Ground state of 9 particles with the Coulomb repulsion 1/r on a sphere under gravity

9 identical classical particles lie on the sphere ρ² + z² = 1, each with the energy U = 2(1 + z) (ρ is the distance from the z axis). Each of the 36 pairs adds v = 1/r, with r the straight-line distance. Enclose the lowest energy E₀ over all configurations.

Bounds, including the cost of any other n, are rounded outwards (lower ones down, upper ones up). Gaps come from the printed bounds.

The tangent in r² at r = 1.5 gives v ≥ 1 − 0.14815r² (rounded outwards). All points lie in a ball of squared radius 1, so Σ_pairs r² ≤ 81, while U ≥ 0, and E₀ ≥ 23.9.

The best of 600 numerical descents (point group C3v), with its particles grouped by place on the meridian, and with distances and energies from the unrounded positions:
particles | ρ | z | azimuths φ (°) | nearest r | ΣU | Σv within
3 | 1 | 0.005 | 0 120 240 | 0.994 | 6.02765 | 1.73207
3 | 0.934 | −0.356 | 60 180 300 | 0.954 | 3.86158 | 1.85379
3 | 0.509 | −0.86 | 0 120 240 | 0.882 | 0.83717 | 3.39952
Pairs between rows add 7.32784 (1 with 2), 6.79830 (1 with 3), 8.24930 (2 with 3). The total, verified and rounded up, gives E₀ ≤ 40.0873.

Let K(x, x′) = Σ_m K_m(s, s′) cos m(φ − φ′), s being the place on the meridian. If each K_m is a positive semidefinite form in a few functions of s, then Σ_ij K, with i = j included, is a sum of squares. Subtracting it and sharing the one-body terms among the pairs gives E₀ ≥ 36 min [v − 2K(x, x′) + W(x) + W(x′)] with W = [U − K(x, x)]/8. With functions adapted to the trial configuration above, a semidefinite program picks K at sampled positions, and the minimum is then bounded rigorously on small cells that cover all positions. Its dual, the relaxed optimum, is a pair distribution that no configuration need have. The table gives its (uncertified) particle count and mean z in zones cut midway between the rows above. Gaps are relative to 9a|v′(a)| = 9.43, with a = 0.954 the median nearest distance.
functions for m = 0, 1, … | relaxed optimum | lower bound | gap | seconds
4 1 | 0.04 at 0.35, 8.79 at −0.49, 0.17 at −0.79 | 36.71 | 36% | 3.6
4 2 1 1 | 1.5 at 0.34, 5.9 at −0.57, 1.6 at −0.78 | 38.89 | 13% | 3.6
6 4 3 2 1 | 3.77 at −0.04, 1.43 at −0.31, 3.8 at −0.8 | 40.0137 | 0.78% | 4.8
8 6 5 4 3 2 1 | 3.3 at −0.03, 2.3 at −0.3, 3.4 at −0.83 | 40.0805 | 0.072% | 5.6
11 9 8 7 6 4 3 2 2 1 | 3 at 0.01, 3 at −0.36, 3 at −0.86 | 40.0843 | 0.032% | 5.7

Most of the best kernel's gap of 0.0030 is lost in passing from sampled positions to whole cells.

The number n of particles with z > cos(23π/32) ≈ −0.634 is 6 in the trial and 6 in the best kernel's relaxed optimum. Once n is fixed, pairs with two, one or no particles there can have separate minima. For n = 6 a new kernel gives 15 × 1.1143409 + 18 × 1.1132941 + 3 × 1.1101497 ≥ 40.0848. One more kernel is made for n = 0 to 5 together and one for n = 7 to 9 together (22 s in all), and each n takes the best bound from any kernel, the earlier ones included:
n | E, at least
0 to 3 | 40.1332
4 | 40.1169
5 | 40.0980
6 | 40.0848
7 | 40.1179
8 | 40.1486
9 | 40.1528
Every ground state thus has n = 6, and any other n costs at least 0.01 more. In all, 40.0848 ≤ E₀ ≤ 40.0873, a gap of 0.027% against the tangent's 172%.